A Delsarte–Yudin test of a regular simplex with 22 vertices with all antipodes as a ground state of 1/(r² + 1) on S²⁰

N = 44 classical particles lie on the unit sphere in ℝ²¹, and r is the chord between two. The energy E sums 1/(r² + 1) over all 946 pairs, and E₀ is its minimum. The candidate is the vectors in ℝ²² with 1 entry 21 and 21 entries −1, normalized, in the hyperplane of zero sum, together with their negatives.

Bounds are rounded outwards (lower ones down, upper ones up). Unlike other decimals, differences from a bound (also as percentages) use its printed value, and shares of the slack are rounded so that they add up.

Each has squared length 462. Moving j of the positive entries, in C(1, j) C(21, j) ways, lowers the dot product by 484j, so the inner product of the unit vectors is 1 − (22/21)j. The negatives repeat each count with the opposite sign.

With t = x·y = 1 − r²/2, a pair has f(t) = 1/(3 − 2t). The zonal polynomials of S²⁰ are P₁ = t, P₂ = (21t² − 1)/20, P₃ = (23t³ − 3t)/20, P₄ = (575t⁴ − 138t² + 3)/440, … Decimals are calculated from unrounded values, and then rounded.
t | partners n | f | P₂ | P₃ | P₄
−1 | 1 | 1/5 | 1 | −1 | 1
−1/21 | 21 | 21/65 | −1/21 | 65/9261 | 1189/194481
1/21 | 21 | 21/61 | −1/21 | −65/9261 | 1189/194481
So E/N = ½ Σ n f = 56359/7930. The candidate's structure factors S_k = 1 + Σ n P_k are S₁ = 0, S₂ = 0, S₃ = 0, S₄ = 20900/9261, so it's a 3-design. Any configuration's S_k are sums of squares, and for h = Σ c_k P_k,
2E/N = 44c₀ − h(1) + Σ n (f − h) + Σ_(k≥1) c_k S_k.
A bound needs h ≤ f and c₁, c₂, … ≥ 0.

Interpolating f at its own −1, −1/21, −1/21, 1/21, 1/21 gives Newton coefficients 1/5, 42/325, 1764/21125, 74088/1288625, 0.03958592, and h = 0.3406394 + 0.2351304 P₁ + 0.1502555 P₂ + 0.08605635 P₃ + 0.03029184 P₄. It proves E₀/N ≥ 7.07288, and misses the candidate by (c₄S₄)/2 ≈ 0.0342.

In an ideal 3-design, the 43 partners would have Σt = −1, Σt² = 23/21, Σt³ = −1. Gauss quadrature puts them at the roots of 231t² + 210t − 1, that is at −0.9138, 0.0047, with weights 1.31, 41.69. Let h touch f nearby. The divided differences of f at −6/7, −6/7, 0, 0 are
order 0: 7/33, 7/33, 1/3, 1/3
order 1: 98/1089, 14/99, 2/9
order 2: 196/3267, 28/297
order 3: 392/9801
Newton's products expand as
t + 6/7 = 6/7 + P₁
(t + 6/7)² = 115/147 + (12/7) P₁ + (20/21) P₂
(t + 6/7)²t = 4/49 + (975/1127) P₁ + (80/49) P₂ + (20/23) P₃
So h = 1109/3267 + (17090/75141) P₁ + (400/3267) P₂ + (7840/225423) P₃. The slack f − h = (392/9801)(t + 6/7)²t²/(3/2 − t) is nonnegative on [−1, 1). Hence E₀/N ≥ (44c₀ − h(1))/2 = (44 × 1109/3267 − 7097/9801)/2, and
7.10595 ≤ E₀/N ≤ 7.10707.

These bounds differ by 0.00112, which is 0.51% of the 0.221 saved over random positions. Of the slack, 14.8% comes from t = −1, 36.5% from t = −1/21 and 48.7% from t = 1/21. The best of 100 numerical descents has the candidate's energy, to 0.01% of the gap, so its optimality is left open here.

Lower degrees give 7.057 (degree 1, contacts at −0.023) and 7.1042 (degree 2, contacts at −1, 0.002).